Limits on short-range order in an alloy on the lattice of coupled ladders

The infinite lattice of coupled ladders has sites (0,0), (3,0), repeated with periods (0,3) and (7,0), with metric R² = x² + y². A fraction θ of the sites hold solute atoms (n = 1), and the rest host atoms (n = 0). Each symmetry class of pairs has a mean P = ⟨nᵢnⱼ⟩ and a Warren–Cowley parameter α = (P − θ²)/(θ − θ²).

class | R² | example | pairs per site
1 | 9 | (0,0) to (0,3) | 1
1′ | 9 | (0,0) to (3,0) | 1/2
2 | 16 | (−4,0) to (0,0) | 1/2
3 | 18 | (0,0) to (3,3) | 1

Bound α₃ from both sides, over all arrangements with (θ, α₁, α₁′, α₂) = (1/3, 0.7, −0.1, −0.4), (1/2, 0.05, −0.75, −0.1) or (1/4, 0.2, −0.25, −0.15).

An inequality that holds in every state of a small cluster can be averaged over all the cluster's symmetry images. That makes it a linear constraint on the moments (θ, P₁, P₁′, P₂, P₃) in any configuration, periodic or not. Below, a, b, c, … are the values on a cluster's sites, in order, and brackets give the classes of their pairs. Coexisting domains of periodic structures attain any weighted mean of their moments.

For (1/3, 0.7, −0.1, −0.4), P = (1 + 2α)/9.
Trivially P₁ ≥ 0, so α₁ ≥ −1/2. Let I be the pure host, with moments (0, 0, 0, 0, 0). Let II be solute atoms only where 2x + 7y ≡ 0, 13 mod 14 (4-site cell), with moments (1/2, 0, 0, 0, 1/2). The mixture (1/3) I + (2/3) II attains it.
On the pair a (0,0), b (0,3) [in class 1], L₁ = ⟨b(1−a)⟩ = θ − P₁ ≥ 0.
P₁ = θ − L₁ ≤ 1/3, so α₁ ≤ 1. Let III be the pure solute, with moments (1, 1, 1, 1, 1). The mixture (2/3) I + (1/3) III attains it.

Now fix α₁ = 0.7, so that P₁ = 4/15.
Trivially P₁′ ≥ 0, so α₁′ ≥ −1/2. Let IV be solute atoms only where 8x + 7y ≡ 0, 3, 10, 17, 21, 28, 31, 38 mod 56 (16-site cell), with moments (1/2, 1/4, 0, 0, 1/4). Let V be solute atoms only where x ≡ 0 mod 7 (2-site cell), with moments (1/2, 1/2, 0, 0, 0). The mixture (1/3) I + (4/15) IV + (2/5) V attains it.
On (0,0), (3,0) [in class 1′], L₂ = ⟨b(1−a)⟩ = θ − P₁′ ≥ 0.
P₁′ = θ − L₂ ≤ 1/3, so α₁′ ≤ 1. Let VI be solute atoms only where x + 7y ≡ 0, 3 mod 14 (4-site cell), with moments (1/2, 0, 1/2, 0, 0). The mixture (3/5) I + (2/15) VI + (4/15) III attains it.

Now fix α₁′ = −0.1, so that P₁ = 4/15 and P₁′ = 4/45.
Trivially P₂ ≥ 0, so α₂ ≥ −1/2. Let VII be solute atoms only where x ≡ 0, 3 mod 14 (4-site cell), with moments (1/2, 1/2, 1/2, 0, 1/2). The mixture (1/3) I + (2/15) VI + (22/45) V + (2/45) VII attains it.
On (−4,0), (0,0) [in class 2], L₃ = ⟨a(1−b)⟩ = θ − P₂ ≥ 0.
P₂ = θ − L₃ ≤ 1/3, so α₂ ≤ 1. Let VIII be solute atoms only where x + y ≡ 0 mod 2 (4-site cell), with moments (1/2, 0, 0, 1/2, 1/2). Let IX be solute atoms only where x ≡ 0 mod 2 (4-site cell), with moments (1/2, 1/2, 0, 1/2, 0). The mixture (19/45) I + (2/15) VIII + (16/45) IX + (4/45) III attains it.

Now fix α₂ = −0.4, so that P₁ = 4/15, P₁′ = 4/45 and P₂ = 1/45.
On the right triangle a (0,0), b (3,0), c (0,3) [ac in class 1; ab in 1′; bc in 3], the integer N = b+c−a has ⟨N⟩ = θ and ⟨N²⟩ = 3θ − 2P₁ − 2P₁′ + 2P₃, so N(N−1) ≥ 0 gives L₄ = θ − P₁ − P₁′ + P₃ ≥ 0.
P₃ = P₁ + P₁′ + L₄ − θ ≥ 1/45, so α₃ ≥ −2/5. The mixture (1/3) I + (2/15) VI + (4/9) V + (2/45) IX + (2/45) VII attains it.
On the sites of L₄, (a+b−c)(a+b−c−1) ≥ 0 gives L₅ = θ − P₁ + P₁′ − P₃ ≥ 0.
P₃ = θ − P₁ + P₁′ − L₅ ≤ 7/45, so α₃ ≤ 1/5. The mixture (16/45) I + (2/15) II + (16/45) V + (2/15) VII + (1/45) III attains it. These bounds on α₃ span 40% of a lone pair's range, −1/2 to 1.

For (1/2, 0.05, −0.75, −0.1), P = (1 + α)/4, so P₁ = 21/80, P₁′ = 1/16 and P₂ = 9/40.
On the sites of L₄, (a+b+c−1)(a+b+c−2) ≥ 0 gives L₆ = 1 − 3θ + P₁ + P₁′ + P₃ ≥ 0.
P₃ = 3θ + L₆ − 1 − P₁ − P₁′ ≥ 7/40, so α₃ ≥ −3/10. The mixture (7/20) II + (1/8) VI + (3/40) V + (9/20) IX attains it.
P₃ = θ − P₁ + P₁′ − L₅ ≤ 3/10, so α₃ ≤ 1/5. The mixture (1/16) I + (3/20) II + (13/40) VIII + (2/5) V + (1/16) III attains it. These bounds on α₃ span 25% of a lone pair's range, −1 to 1.

For (1/4, 0.2, −0.25, −0.15), P = (1 + 3α)/16, so P₁ = 1/10, P₁′ = 1/64 and P₂ = 11/320.
Trivially P₃ ≥ 0, so α₃ ≥ −1/3. Let X be solute atoms only where 2x + 7y ≡ 6 mod 14 (4-site cell), with moments (1/4, 0, 0, 0, 0). The mixture (37/160) I + (43/80) X + (1/32) VI + (21/160) V + (11/160) IX attains it.
P₃ = θ − P₁ + P₁′ − L₅ ≤ 53/320, so α₃ ≤ 11/20. The mixture (33/64) I + (21/80) II + (3/80) VIII + (27/160) V + (1/64) III attains it. These bounds on α₃ span 66% of a lone pair's range, −1/3 to 1.

The searches whose results were kept took under 0.01 s, with candidate clusters and inequalities already listed.